A ground-state bootstrap for a spin-½ chain of period two with XZX, XZ, ZX and Z terms

Each cell n ∈ ℤ has two spins ½, with Pauli matrices (Xₙ, Yₙ, Zₙ) and (X′ₙ, Y′ₙ, Z′ₙ), and

H = Σₙ [XₙZ′ₙXₙ₊₁ − X′ₙZₙ₊₁ − 0.5 (Z′ₙXₙ₊₁ + Zₙ)].

Without a trial state, bound ⟨XₙZ′ₙXₙ₊₁⟩ and the energy per cell, e, in every translation-invariant ground state.

Bounds are rounded outwards (lower ones down, upper ones up). Widths and percentages come from the printed bounds.

A ground state is stationary and no local operator A can lower its energy, so ⟨[H, A]⟩ = 0 and ⟨A†[H, A]⟩ ≥ 0. For example,

[H, Xₙ] = 2i(−0.5Yₙ − X′ₙ₋₁Yₙ),
[H, Zₙ] = 2i(0.5Z′ₙ₋₁Yₙ − Xₙ₋₁Z′ₙ₋₁Yₙ − YₙZ′ₙXₙ₊₁),
[H, X′ₙ] = 2i(−0.5Y′ₙXₙ₊₁ + XₙY′ₙXₙ₊₁),
[H, Z′ₙ] = 2i(Y′ₙZₙ₊₁).

A semidefinite program over locally translation-invariant density matrices on four spins (ordered 1, 1′, 2, …) gives only ⟨XₙZ′ₙXₙ₊₁⟩ ≤ 1. Each line adds one equation, or the real part of one inequality, rescaled and with its strings translated to the origin. It was picked for its gain and brevity, from up to 12 violated ones tried at that step. Its value at the previous optimum and the program's new bound follow.
- A = Z₁: ⟨Z′₁X₂ − 4X₁Z′₁X₂⟩ ≥ 0 (was −4.00), and now ⟨XₙZ′ₙXₙ₊₁⟩ ≤ 0.251.
- A = Y₁ − 3iZ₁: ⟨Z₁ + 6Z′₁ − 12X₁Z′₁ + 2X′₁Z₂ − 2Z′₁X₂ − 40X₁Z′₁X₂⟩ ≥ 0 (was −13.14), and now ⟨XₙZ′ₙXₙ₊₁⟩ ≤ 0.221.
- A = 2X′₁ + iY′₁: ⟨4X₁ − 2X′₁Z₂ − 5Z′₁X₂ − 8X₁X₂ + 10X₁Z′₁X₂⟩ ≤ 0 (was 1.59), and now ⟨XₙZ′ₙXₙ₊₁⟩ ≤ 0.207.
- A = Y′₁X₂: ⟨X′₁ − 2X₁X′₁ − Y′₁Y₂⟩ = 0 (was −0.52), and now ⟨XₙZ′ₙXₙ₊₁⟩ ≤ 0.204.

Starting afresh from e ≤ 2.164:
- A = 3Y′₁ − iZ′₁: ⟨12Z₁ + 20X′₁Z₂ + 9Z′₁X₂ − 18X₁Z′₁X₂⟩ ≥ 0 (was −41.84), and now e ≤ 0.163.
- A = Y₁ + 3iZ₁: ⟨Z₁ − 6Z′₁ + 12X₁Z′₁ + 2X′₁Z₂ + 22Z′₁X₂ − 40X₁Z′₁X₂⟩ ≥ 0 (was −51.65), and now e ≤ 0.115.
- A = 2Y′₁ + iZ′₁: ⟨4Z₁ − 5X′₁Z₂ − 2Z′₁X₂ + 4X₁Z′₁X₂⟩ ≤ 0 (was 6.66), and now e ≤ 0.031.
The short conditions tried left ⟨XₙZ′ₙXₙ₊₁⟩ ≥ −1 almost or wholly unchanged.

The state may be averaged over complex conjugation and over the Pauli strings that commute with H, which settles many equations. With the remaining ones that fit the window (for single strings A within it), and the inequalities of all A on k adjacent spins, the bounds are as follows. Widths are those of e, relative to the estimate |e| ≈ 2.01925 from the trial state below.

spins | k | equations | ⟨XₙZ′ₙXₙ₊₁⟩ | e | width / |e| | time
3 | 1 | 3 | −1 to 0.189 | −2.227 to 0.001 | 110% | 0.06 s
4 | 1 | 7 | −1 to 0.187 | −2.162 to 0.001 | 107% | 0.08 s
5 | 3 | 66 | −0.59546 to −0.59524 | −2.01929 to −2.01900 | 0.014% | 3 s

A matrix-product state of bond dimension 8 has ⟨XₙZ′ₙXₙ₊₁⟩ = −0.59534 and proves e ≤ −2.01925. On five spins:

conditions | ⟨XₙZ′ₙXₙ₊₁⟩
equations only | −0.755 to 0.755
equations, k = 1 | −0.755 to 0.125
equations, k = 2 | −0.621 to −0.575
equations, k = 3 | −0.59546 to −0.59524
e ≤ −2.01925 only | −0.602 to −0.589
equations, k = 3, e ≤ −2.01925 | −0.59541 to −0.59532

The interval from commutators, of width 0.00022, is 59 times narrower than the one from the trial energy, of width 0.013. Without a trial state, the best bounds are −0.59546 ≤ ⟨XₙZ′ₙXₙ₊₁⟩ ≤ −0.59524 and −2.01929 ≤ e ≤ −2.01900. They come from the first table's row for five spins. The programs' certificates are not printed.